Band bottom of a rhombohedral array of quantum dots with space group R3

A particle in the infinite continuum has H = −∇²/(4π²) + V. The cell is spanned by two unit vectors 120° apart and a perpendicular one of length 3, with extra translations (2/3, 1/3, 1/3) and (1/3, 2/3, 2/3). With centres in fractional coordinates, V = −4 in balls of radius 0.15 centred at (0, 0.7, 0.65), (1/30, 2/3, 19/60) and (0.3, 0.3, 0.65); V = −8 in a ball of radius 0.11 centred at (0, 0, 5/6); and V = 0 elsewhere. Bound its least energy E₀.

Bounds are rounded outwards (lower ones down, upper ones up), and each term in a sum's upper bound is rounded up. Percentage widths come from the printed numbers.

The balls fill f = 9×(4π/3)×0.15³/(3×√3/2) ≈ 0.04897 and 3×(4π/3)×0.11³/(3×√3/2) ≈ 0.006438 of the cell. So ⟨V⟩ ≈ −0.2474, its variance is σ² ≈ 1.1344, and −8 ≤ E₀ ≤ −0.247. Wave vectors are listed in the reciprocal basis, so exp(2πi G·r) is periodic for integers G = (h, j, l) with j + l − h divisible by 3, and |G|² = (4/3)[h² + hj + j² + (1/12)l²]. The ground state is periodic, and every wave but the constant has kinetic energy t = |G|² ≥ 1. Temple's bound fails, since 1 − 8 doesn't exceed ⟨V⟩. Capping all those t at 1 lowers H to 1 + V minus the projector on the constant. So E is a lower bound if 1 + V − E is positive, with harmonic mean at least 1. At E = −7.008 that mean is 1/(0.04897/4.008 + 0.006438/0.008 + 0.944592/8.008) ≈ 1.0696.

The Fourier coefficients are V(G) = Σ V f F S, where F = 3(sin x − x cos x)/x³ at x = 2π|G| × radius, and S is the mean of exp(−2πi G·r) over the centres. Let w sum |V(G)|² over a set of equivalent G, so that by Parseval the w total σ². Off the constant, H ≥ t − 8, so by the Schur complement any E below −7 with Σ w/(t − 8 − E) ≤ ⟨V⟩ − E is a lower bound. Try E = −7.006, with F and w calculated from unrounded values:

G | count | t | x | F | S | w | w/(t − 0.994) ≤
(0, 0, 3) | 2 | 1 | 0.94, 0.69 | 0.914, 0.953 | 0.951 + 0.309i, −1 | 0.035494 | 5.9157
(1, 0, 1) | 6 | 13/9 | 1.13, 0.83 | 0.877, 0.933 | −0.075 + 0.103i, 0.5 + 0.866i | 0.02185 | 0.0486
(0, 1, 2) | 6 | 16/9 | 1.26, 0.92 | 0.851, 0.918 | −0.039 − 0.121i, −0.5 + 0.866i | 0.00805 | 0.0103
(1, 0, 4) | 6 | 28/9 | 1.66, 1.22 | 0.750, 0.859 | −0.103 + 0.075i, −0.5 − 0.866i | 0.0128 | 0.0061
(1, 1, 0) | 6 | 4 | 1.88, 1.38 | 0.687, 0.822 | −0.476 + 0.830i, 1 | 0.07766 | 0.0259
(0, 0, 6) | 2 | 4 | 1.88, 1.38 | 0.687, 0.822 | 0.809 + 0.588i, 1 | 0.05822 | 0.0194
(0, 1, 5) | 6 | 37/9 | 1.91, 1.40 | 0.679, 0.817 | −0.127i, 0.5 − 0.866i | 0.0198 | 0.0064
(2, −1, 3) | 6 | 5 | 2.11, 1.55 | 0.621, 0.781 | −0.196 − 0.936i, −1 | 0.1024 | 0.0256
(1, 1, 3) | 6 | 5 | 2.11, 1.55 | 0.621, 0.781 | −0.709 + 0.642i, −1 | 0.1325 | 0.0331

The remaining 0.6656, or 59% of σ², has t ≥ 49/9 and adds at most 0.1496. The total, 6.2407, is under ⟨V⟩ − E ≥ 6.7586, so E₀ ≥ −7.006, which beats −7.008.

Now keep all waves below t = Λ, and write [g] for a function's matrix in them. Schur's bound subtracts ([V²] − [V]²)/(Λ − 8 − E) from [V]. Capping the kinetic energy at Λ replaces [V] by [1/(Λ + V − E)]⁻¹ − Λ + E, since a positive g is at least [1/g]⁻¹. Either way, E is a lower bound if t plus that matrix has no eigenvalue below E.

waves | Λ | Ritz (upper) | Schur | capped | width/(⟨V⟩ − E₀) | time
1 | 1 | −0.24 | −7.17 | −7.01 | 1318% | 4 ms
15 | 28/9 | −0.30 | −5.68 | −5.08 | 931% | 5 ms
53 | 52/9 | −0.49 | −4.40 | −3.15 | 518% | 14 ms
139 | 12 | −0.57 | −2.00 | −1.32 | 146% | 59 ms
405 | 208/9 | −0.71 | −0.97 | −0.89 | 35% | 0.8 s
1009 | 385/9 | −0.761 | −0.821 | −0.815 | 11% | 11 s

So −0.815 ≤ E₀ ≤ −0.761. The table's percentages take ⟨V⟩ − E₀ as 0.5136. From 139 waves on, the width falls about as Λ^−2.1. The Ritz state has kinetic energy 1.7, and 9.2% and 26% of its weight in the two sets of balls, which fill 4.9% and 0.64%.

Second-order perturbation theory has Σw/t ≈ 0.0355 + 0.0151 + 0.0045 + 0.0041 + 0.0194 + 0.0146 + 0.0048 + 0.0205 + 0.0265, plus at most 0.1223. Its energy, in [−0.515, −0.392], is provably too high.

At other strengths:

V scaled by | ⟨V⟩ | capped, one wave | E₀ from 405 waves
−1 | 0.247 | 0.045 | [0.1358, 0.1407]
0.25 | −0.062 | −1.014 | [−0.0766, −0.0755]
1 | −0.247 | −7.008 | [−0.89, −0.71]
4 | −0.990 | −31.007 | [−21.0, −16.5]